Extinction rate of a population with infection, one-way infection, coalescence and death by isolation

Each site of an infinite chain is empty (0) or holds a particle (1). Strings of adjacent sites change as follows:
1 → 0 at rate 1
10 → 11 and 01 → 11 at rate 0.5 each
10 → 11 at rate 0.5
11 → 10 and 11 → 01 at rate 2 each
010 → 000 at rate 1
Bound the gap α above the empty state: the supremum of the rates at which the mean particle number decays exponentially from every finite start.

Bounds are rounded outwards (lower ones down, upper ones up). Percentages come from the printed bounds.

Let [w] count the occurrences of a pattern w, with * for any site, and let a prime denote the expected rate of change. Empty sites can be eliminated, as in [10] = [1] − [11]. Then
[1]′ = −0.5[1] − 3.5[11] − [111]
[11]′ = 1.5[1] − 7.5[11] + 1.5[1*1] − 5.5[111]
[1*1]′ = 1.5[11] − 4[1*1] − 3.5[111] + 1.5[1**1] − 1.5[1*11] − 2[11*1] − 2[1111]
[111]′ = 1.5[11] + 1.5[1*1] − 14[111] + [1*11] + 0.5[11*1] − 5.5[1111]

Lower bounds. These equations need not close. It is enough to find a combination F, at least a multiple of the particle number, with F′ ≤ −γF in every finite configuration; then α ≥ γ.
- F = [1] has F′ = −0.5[1] − 3.5[11] − [111]. On the configurations 1, 11, 101, 111, 1001, 1011, 1101, 1111, −F′/F is 0.50, 2.25, 0.50, 3.17, 0.50, 1.67, 1.67, 3.63. In general −F′ − 0.5F = 3.5[11] + [111] ≥ 0, so α ≥ 0.5.
- F = 30[1] − 13[11] = 17[1] + 13[01] has F′ = −34.5[1] − 7.5[11] − 19.5[1*1] + 41.5[111]. On the configurations 1, 11, 101, 111, 1001, 1011, 1101, 1111, −F′/F is 1.15, 1.63, 1.48, 1.51, 1.15, 1.69, 1.69, 1.44. In general −F′ − 1.15F = 0.45[11] + 22[011] + 19.5[101] ≥ 0, so α ≥ 1.15.
- F = 20[1] − 11[11] − 2[1*1] + 3[111] = 10[1] + 7[01] + 2[001] + [010] has F′ = −26.5[1] + 14[11] − 4[1*1] + 5.5[111] − 3[1**1] + 6[1*11] + 5.5[11*1] − 12.5[1111]. On the configurations 1, 11, 101, 111, 1001, 1011, 1101, 1111, −F′/F is 1.33, 1.34, 1.50, 1.28, 1.40, 1.41, 1.43, 1.33. In general −F′ − 1.28F = 0.08[01] + 0.82[010] + 1.06[101] + 2.5[0101] + 1.8[0110] + 3[1001] + 3[1010] + 2.2[1111] ≥ 0, so α ≥ 1.28.

Upper bounds. Ending the process once its particles span more than 3 sites only speeds the decay. The shapes 1, 11, 101, 111 then have the generator G = [[−3.5,1.5,0,0], [6,−7.5,0,1.5], [4,0,−7,1.5], [0,6,5,−12.5]]. The vector f = (17, 22, 18, 20) has −Gf = (26.5, 33, 28, 28) ≤ 1.56f, so α ≤ 1.56. Widths 2, 4, 6, 9, 12 with f optimized give 1.90, 1.419, 1.356, 1.34486, 1.34422 (the last in 4 s).

An F with F′ ≥ −γF likewise gives α ≤ γ. Linear programs over the patterns up to each length, verified in integers, give:
length | α ≥ | α ≤ | seconds
1 | 0.500 | 5.00 | 0.2
2 | 1.15 | 2.00 | 0.2
3 | 1.328 | 1.53 | 0.2
4 | 1.3423 | 1.401 | 0.2
5 | 1.34400 | 1.365 | 0.3
6 | 1.34415 | 1.3517 | 0.6
8 | 1.34416 | 1.3453 | 13

So 1.34416 ≤ α ≤ 1.34422, a width of 0.0045% of the upper bound. Counts of single sites reach 37% of the upper bound.